Energy bounds for the spin-3/2 XXZ chain with bonds from the substitution A → AAB, B → AAA

An infinite chain has spins Sₙ of length 3/2 (ħ = 1). A bond of type A adds SˣₙSˣₙ₊₁ + SʸₙSʸₙ₊₁ + 2 SᶻₙSᶻₙ₊₁ to H, and one of type B adds −(SˣₙSˣₙ₊₁ + SʸₙSʸₙ₊₁) − 2 SᶻₙSᶻₙ₊₁. The letters are those of the infinite word that A → AAB, B → AAA generates. Bound the ground-state energy per site, e.

Bounds are rounded outwards (lower ones down, upper ones up). Gaps come from the printed bounds.

The word begins AABAABAAAAABAABAAAAABAAB. The letter counts transform by [[2, 3], [1, 0]], with leading eigenvalue 3, so A and B have frequencies 3/4 and 1/4. Counting longer words in the substituted ones gives theirs likewise. Share each term equally among the windows of three spins that hold it. H is the sum of the windows' operators, so e is at least the mean of their lowest levels.

bonds | frequency | operator | lowest level
AA | 1/2 | 0.5 (Sˣ₁Sˣ₂ + Sʸ₁Sʸ₂) + Sᶻ₁Sᶻ₂ + 0.5 (Sˣ₂Sˣ₃ + Sʸ₂Sʸ₃) + Sᶻ₂Sᶻ₃ | −4.83831
AB | 1/4 | 0.5 (Sˣ₁Sˣ₂ + Sʸ₁Sʸ₂) + Sᶻ₁Sᶻ₂ − 0.5 (Sˣ₂Sˣ₃ + Sʸ₂Sʸ₃) − Sᶻ₂Sᶻ₃ | −4.67253
BA | 1/4 | −0.5 (Sˣ₁Sˣ₂ + Sʸ₁Sʸ₂) − Sᶻ₁Sᶻ₂ + 0.5 (Sˣ₂Sˣ₃ + Sʸ₂Sʸ₃) + Sᶻ₂Sᶻ₃ | −4.67253

So e ≥ −4.7555.

On four spins equal shares give −4.7293. Shares may depend on the word, if they still add up along the chain. These optimized and rounded ones do better:

bonds | frequency | operator | lowest level
AAA | 1/4 | 0.3 (Sˣ₁Sˣ₂ + Sʸ₁Sʸ₂) + 0.1 Sᶻ₁Sᶻ₂ + 0.4 (Sˣ₂Sˣ₃ + Sʸ₂Sʸ₃) + 1.8 Sᶻ₂Sᶻ₃ + 0.3 (Sˣ₃Sˣ₄ + Sʸ₃Sʸ₄) + 0.1 Sᶻ₃Sᶻ₄ | −4.7488
AAB | 1/4 | 0.3 (Sˣ₁Sˣ₂ + Sʸ₁Sʸ₂) + 0.1 Sᶻ₁Sᶻ₂ + 0.4 (Sˣ₂Sˣ₃ + Sʸ₂Sʸ₃) + 1.88 Sᶻ₂Sᶻ₃ − 0.34 (Sˣ₃Sˣ₄ + Sʸ₃Sʸ₄) − 0.08 Sᶻ₃Sᶻ₄ | −4.7983
ABA | 1/4 | 0.3 (Sˣ₁Sˣ₂ + Sʸ₁Sʸ₂) + 0.02 Sᶻ₁Sᶻ₂ − 0.32 (Sˣ₂Sˣ₃ + Sʸ₂Sʸ₃) − 1.84 Sᶻ₂Sᶻ₃ + 0.3 (Sˣ₃Sˣ₄ + Sʸ₃Sʸ₄) + 0.02 Sᶻ₃Sᶻ₄ | −4.3888
BAA | 1/4 | −0.34 (Sˣ₁Sˣ₂ + Sʸ₁Sʸ₂) − 0.08 Sᶻ₁Sᶻ₂ + 0.4 (Sˣ₂Sˣ₃ + Sʸ₂Sʸ₃) + 1.88 Sᶻ₂Sᶻ₃ + 0.3 (Sˣ₃Sˣ₄ + Sʸ₃Sʸ₄) + 0.1 Sᶻ₃Sᶻ₄ | −4.7983

So e ≥ −4.6836.

From above, cut the chain into blocks in symmetrized ground states, so that cut bonds average to zero. For example, open blocks have ground energies −5.303 for A, −4.500 for B, −14.419 for AAA, −14.070 for AAB and −14.191 for ABA. Optimized cuts give e ≤ −2.551 for blocks of up to 2 spins, −3.546 for 4, −3.949 for 6 and −4.110 for 8. With up to six, the main blocks are AABAA (75% of the spins) and AAAAA (25%). After 6 substitutions A and B become blocks of 729 and 729 spins that tile the chain with the frequencies of A and B. On them, matrix-product states of bond dimension 16 have energies of at most −3404.15 and −3404.15, so the mean energy over the mean length gives e ≤ −4.669.

In the optimized lower bounds below, each window may pass to the next any operator on their common spins, which can beat the shares printed above. A gap is the distance to −4.669, as a fraction of |e| ≈ 4.669.

spins | words | equal shares | gap | optimized | gap | time
3 | 3 | −4.7555 | 1.9% | −4.702 | 0.71% | 0.3 s
4 | 4 | −4.7293 | 1.3% | −4.681 | 0.26% | 2 s

Hence −4.681 ≤ e ≤ −4.669. The lower bound comes from the optimized windows of four spins in this table, by a separate certificate that is not printed.